Casimir inequalities for a spin-(1, ½, 1, 1) Heisenberg strip with four sites, two squares, one octagon and one pendant spin per cell

Each cell n ∈ ℤ has spins aₙ, bₙ, cₙ and dₙ of lengths 1, ½, 1 and 1 (ħ = 1), and

H = Σₙ [aₙ·bₙ + bₙ·cₙ + aₙ·aₙ₊₁ + cₙ·cₙ₊₁ + bₙ·dₙ + bₙ·bₙ₊₁].

Bound the ground-state energy per cell, e, in exact rationals by adding angular momenta.

Bounds are rounded outwards (lower ones down, upper ones up), but a fraction's decimal after ≈ is rounded to the nearest. The gap and percentages come from the printed bounds.

Averaged over n, let x = ⟨aₙ·bₙ + bₙ·cₙ⟩/2, y = ⟨aₙ·aₙ₊₁ + cₙ·cₙ₊₁⟩/2, z = ⟨bₙ·dₙ⟩ and u = ⟨bₙ·bₙ₊₁⟩, so that e = 2x + 2y + z + u. A block here is two groups of spins, with one coupling inside each and one between them. The pairs in a group of total length A add up to [A(A + 1) − Σs(s + 1)]/2, and groups of lengths A ≥ B have a scalar product in [−B(A + 1), AB]. A block's lowest level, averaged over its images under the lattice's symmetries, is a linear inequality on the means, and a linear program combines these.

Single bonds give x ≥ −1, y ≥ −2, z ≥ −1 and u ≥ −3/4, so e ≥ −2 − 4 − 1 − 3/4 = −31/4 = −7.75.

Blocks of three spins:
- b₁·(a₁ + c₁) ≥ −½×(2 + 1), so x ≥ −3/4 (the last optimum had −1).
- b₁·(c₁ + d₁) ≥ −½×(2 + 1), so x + z ≥ −3/2 (was −2).
- a₂·(a₁ + a₃) ≥ −1×(2 + 1), so y ≥ −3/2 (was −2).
- b₂·(b₁ + b₃) ≥ −½×(1 + 1), so u ≥ −1/2 (was −3/4).
Then e = x + (x + z) + 2y + u ≥ −3/4 − 3/2 − 3 − 1/2 = −23/4 = −5.75. An optimal point is x = −3/4, y = −3/2, z = −3/4, u = −1/2.

Blocks of four spins:
- a₂·(a₁ + b₂ + a₃) ≥ −1×(5/2 + 1), so x + 2y ≥ −7/2 (was −15/4).
- b₁·(a₁ + c₁ + d₁) ≥ −½×(3 + 1), so 2x + z ≥ −2 (was −9/4).
- b₂·(b₁ + d₂ + b₃) ≥ −½×(2 + 1), so z + 2u ≥ −3/2 (was −7/4).
Then e = (x + 2y) + (1/2)(2x + z) + (1/2)(z + 2u) ≥ −7/2 − 1 − 3/4 = −21/4 = −5.25. An optimal point is x = −1/2, y = −3/2, z = −1, u = −1/4. Such blocks of five or six gain nothing in x, y, z and u alone.

All two-group blocks of up to six among nine consecutive spins (ordered a₁, b₁, c₁, d₁, a₂, …), with 18 unknowns, stay at −21/4.

From above, take products of blocks in which two groups at full length are coupled to their least total spin. The projection theorem gives the moments, and a bond between blocks has their product. Periods of 1 and 2 cells were searched.
- Single spins, repeated every two cells: point a₁, c₁, d₁, b₂ up and b₁, a₂, c₂, d₂ down. Then x = −1/2, y = −1, z = −1/2 and u = −1/4, so e ≤ −15/4 = −3.75.
- Pairs: nothing lower was found.
- Up to five spins, repeated every two cells: couple a₁ + c₁ + d₁ (spin 3) with b₁ to total spin 5/2, pointing up, so that, for example, ⟨a₁·b₁⟩ = −2/3, ⟨aᶻ₁⟩ = 20/21 and ⟨bᶻ₁⟩ = −5/14; likewise a₂ + c₂ + d₂ with b₂, pointing down. Then x = −2/3, y = −400/441, z = −2/3 and u = −25/196, so e ≤ −6953/1764 ≈ −3.9416.

Numerically, weighted clusters of 9 spins certify e ≥ −5.384 (0.2 s for the best cluster tried), and a matrix-product state of bond dimension 32 certifies e ≤ −4.679 (1 s). The gap between the rational bounds −21/4 and −6953/1764 is 1.31, about 28% of |e| ≈ 4.679.

The matrix-product state has x = −0.553, y = −1.310, z = −0.702 and u = −0.251 (uncertified). Its excess over −21/4, which includes its own error, is the sum of each inequality's slack times its multiplier:

inequality | slack | multiplier | product
x + 2y ≥ −7/2 | 0.327 | 1 | 0.327
2x + z ≥ −2 | 0.192 | 1/2 | 0.096
z + 2u ≥ −3/2 | 0.296 | 1/2 | 0.148

These products, from the rounded means, add up to 0.571.

With coupling J on the u bonds, e = 2x + 2y + z + Ju. Other blocks then matter too:
- b₁·(a₁ + c₁ + d₁ + b₂) ≥ −½×(7/2 + 1), so 2x + z + u ≥ −9/4.
- b₂·(b₁ + a₂ + d₂ + b₃) ≥ −½×(3 + 1), so x + z + 2u ≥ −2.

J | optimal x, y, z, u | e ≥
0 to 2 | −1/2, −3/2, −1, −1/4 | −5 − (1/4)J
2 to 4 | −1/2, −3/2, −1/2, −1/2 | −9/2 − (1/2)J